Bounds on the magnetization curve of the mixed-spin (1/2, 1) Heisenberg antiferromagnet on a bond-depleted dice lattice, J = (2/3, 1, 1/4, 1/3)

Spins 1/2 (A, B and C sites) and 1 (D sites) sit on an infinite dice lattice with 1/3 of its bonds removed. Its 2D cell has six sites (A, B1, B2, C1, C2, D), and B1(−1,0) is B1 shifted by (−1,0) cells. Each cell's eight bonds form four symmetry classes:
class 1, J₁ = 2/3: A–B1, A–B2 (making three-site paths)
class 2, J₂ = 1: A–C1, A–C2 (making three-site paths)
class 3, J₃ = 1/4: A–B1(−1,0), A–B2(1,0) (making three-site paths)
class 4, J₄ = 1/3: C1–D, C2–D(1,1) (making three-site paths)
H = Σ J Sᵢ·Sⱼ − h Σ Sᶻᵢ counts each bond once, with ħ = 1. Bound the ground-state energy per site e at every h ≥ 0, and the field h* at which all spins become polarized.

Decimal bounds and ranges are rounded outwards (lower ends down, upper ends up). Gaps and the trial energy's size come from the rounded bounds.

Let c₁, c₂, c₃, c₄ be the mean of ⟨S·S⟩ over each class, and m that of ⟨Sᶻ⟩, which by site letter is m = (1/6)m(A) + (1/3)m(B) + (1/3)m(C) + (1/6)m(D). Then e = (2/9)c₁ + (1/3)c₂ + (1/12)c₃ + (1/9)c₄ − hm. A piece with total spin T has Tᶻ ≤ T, so any rising line under its levels, plotted against T, is an operator inequality in Tᶻ. Averaged over the piece's symmetry copies, it holds for these means in any state. S₁, S₂, … are a piece's spins as listed, and a sum of spins shares its letter with its quantum number.

The bond A–B1 has levels −3/4, 1/4 at T = 0, 1, so c₁ ≥ max[−3/4, m(A) + m(B) − 3/4].
The bond A–C1 likewise gives c₂ ≥ max[−3/4, m(A) + m(C) − 3/4].
The bond A–B1(−1,0) likewise gives c₃ ≥ max[−3/4, m(A) + m(B) − 3/4].
The bond C1–D has levels −1, 1/2 at T = 1/2, 3/2, so c₄ ≥ max[−1, (3/2)m(C) + (3/2)m(D) − 7/4].
(a) On the three-arm star {A, B1, C1, C2}, K = S₂+S₃+S₄ and T = S₁+K give S₁·K = (1/2)T(T+1) − (1/2)K(K+1) − 3/8. Its lowest level for each T is −3/4, −5/4, 3/4 at T = 0, 1, 2, and Tᶻ averages to m(A) + m(B) + 2m(C). So
  c₁ + 2c₂ ≥ max[−5/4, 2m(A) + 2m(B) + 4m(C) − 13/4].
(b) The three-arm star {A, B1, B1(−1,0), B2(1,0)} has the levels of (a), and Tᶻ averages to m(A) + 3m(B). So
  c₁ + 2c₃ ≥ max[−5/4, 2m(A) + 6m(B) − 13/4].
(c) On the two-arm star {D, C1, C2(−1,−1)}, K = S₂+S₃ and T = S₁+K give S₁·K = (1/2)T(T+1) − (1/2)K(K+1) − 1. Its lowest level for each T is −2, −1, 1 at T = 0, 1, 2, and Tᶻ averages to 2m(C) + m(D). So
  2c₄ ≥ max[−2, 2m(C) + m(D) − 2, 4m(C) + 2m(D) − 3].

Minimizing e under these, with c₁ ≤ 1/4, c₂ ≤ 1/4, c₃ ≤ 1/4, c₄ ≤ 1/2, |m(A)| ≤ 1/2, |m(B)| ≤ 1/2, |m(C)| ≤ 1/2 and |m(D)| ≤ 1, gives a broken line:
h | optimal c₁, c₂, c₃, c₄ | optimal m(A), m(B), m(C), m(D) | e ≥
0 to 1/6 | −3/4, −1/4, −1/4, −1 | −1/2, 1/2, −1/2, 1 | −55/144 − (1/12)h
1/6 to 1/3 | −5/12, −5/12, −5/12, −1 | 0, 1/3, 1/3, −2/3 | −163/432 − (1/9)h
1/3 to 2/3 | −5/12, −5/12, −5/12, −1/2 | 0, 1/3, 1/6, 2/3 | −139/432 − (5/18)h
2/3 to 11/12 | −5/12, −5/12, −5/12, 0 | 0, 1/3, 1/3, 5/6 | −115/432 − (13/36)h
11/12 to 31/12 | −3/4, −1/4, −1/4, 1/2 | −1/2, 1/2, 1/2, 1 | −31/144 − (5/12)h
above 31/12 | 1/4, 1/4, 1/4, 1/2 | 1/2, 1/2, 1/2, 1 | 31/144 − (7/12)h
As e is concave in h, and its slope is at least −7/12, only the corners need proof, each by a positive combination of the inequalities. For example:
  h = 0: e = (1/72)c₁ + (1/9)c₄ + (1/6)(c₁ + 2c₂) + (1/24)(c₁ + 2c₃) ≥ −1/96 − 1/9 − 5/24 − 5/96 = −55/144
  h = 2/3: e = (1/36)(c₁ − m(A) − m(B)) + (1/36)(c₃ − m(A) − m(B)) + (1/6)(c₁ + 2c₂) + (1/36)(c₁ + 2c₃ − 2m(A) − 6m(B)) + (1/9)(c₄ − 2m(C) − m(D)) ≥ −1/48 − 1/48 − 5/24 − 13/144 − 1/6 = −73/144
  h = 31/12: e = (19/72)(−m(B)) + (1/36)(−m(C)) + (19/72)(−m(D)) + (1/72)(c₁ − m(A) − m(B)) + (1/18)(2c₄ − 3m(C) − 3m(D)) + (1/6)(c₁ + 2c₂ − 2m(A) − 2m(B) − 4m(C)) + (1/24)(c₁ + 2c₃ − 2m(A) − 6m(B)) ≥ −19/144 − 1/72 − 19/72 − 1/96 − 7/36 − 13/24 − 13/96 = −31/24

Trial states give upper bounds. In the cone state the spins have azimuth 0° at A, 180° at B1, 180° at B2, 180° at C1, 180° at C2, 0° at D in every cell, and one polar angle θ. So e ≤ −(31/144) sin²θ + (31/144) cos²θ − (7/12)h cos θ, which is least at cos θ = (21/31)h, up to 1.
State 1 has A and D down and the rest up: c₁ = −1/4, c₂ = −1/4, c₃ = −1/4, c₄ = −1/2 and m = 1/12, so e ≤ −31/144 − (1/12)h.
State 2 has A down and the rest up: c₁ = −1/4, c₂ = −1/4, c₃ = −1/4, c₄ = 1/2 and m = 5/12, so e ≤ −5/48 − (5/12)h.
State 3 has all spins up: c₁ = 1/4, c₂ = 1/4, c₃ = 1/4, c₄ = 1/2 and m = 7/12, so e ≤ 31/144 − (7/12)h.

The pieces are added one at a time below. Gaps are relative to 0.215, the size of the trial energy at h = 0. The last column is what the inequalities allow once e is at most the trial energy, before that is rounded.
h | e ≥ from bonds | with (a) | with (b) | with (c) | e ≤ | gap | m over its saturated value
0 | −0.591 | −0.424 | −0.382 | −0.382 | −0.215 (state 1) | 78% | ≤ 0.72
0.5 | −0.716 | −0.549 | −0.507 | −0.461 | −0.312 (state 2) | 69% | ≤ 0.81
1 | −0.841 | −0.674 | −0.632 | −0.632 | −0.520 (state 2) | 52% | 0.27 to 0.84
1.5 | −1.049 | −0.882 | −0.841 | −0.841 | −0.729 (state 2) | 52% | 0.46 to 0.90
2 | −1.257 | −1.091 | −1.049 | −1.049 | −0.951 (state 3) | 46% | 0.57 to 1.00
2.5 | −1.466 | −1.299 | −1.257 | −1.257 | −1.243 (state 3) | 6.5% | 0.69 to 1.00

Above h = 31/12 the lower bound equals the polarized state's energy, so h* ≤ 31/12. The cone is lower than that state up to h = 31/21. Small tilts εu, with u = 9, −2, −2, −3, −3, 0 on A, B1, B2, C1, C2, D, do better. As Σ(uᵢ − uⱼ)² is 242, 288, 242 and 18 by class, they change a cell's energy by ε²/2 times hΣSᵢuᵢ² − ΣJSᵢSⱼ(uᵢ − uⱼ)² = (107/2)h − 3131/24, which is negative for h < 3131/1284. So 2.438 ≤ h* ≤ 2.584.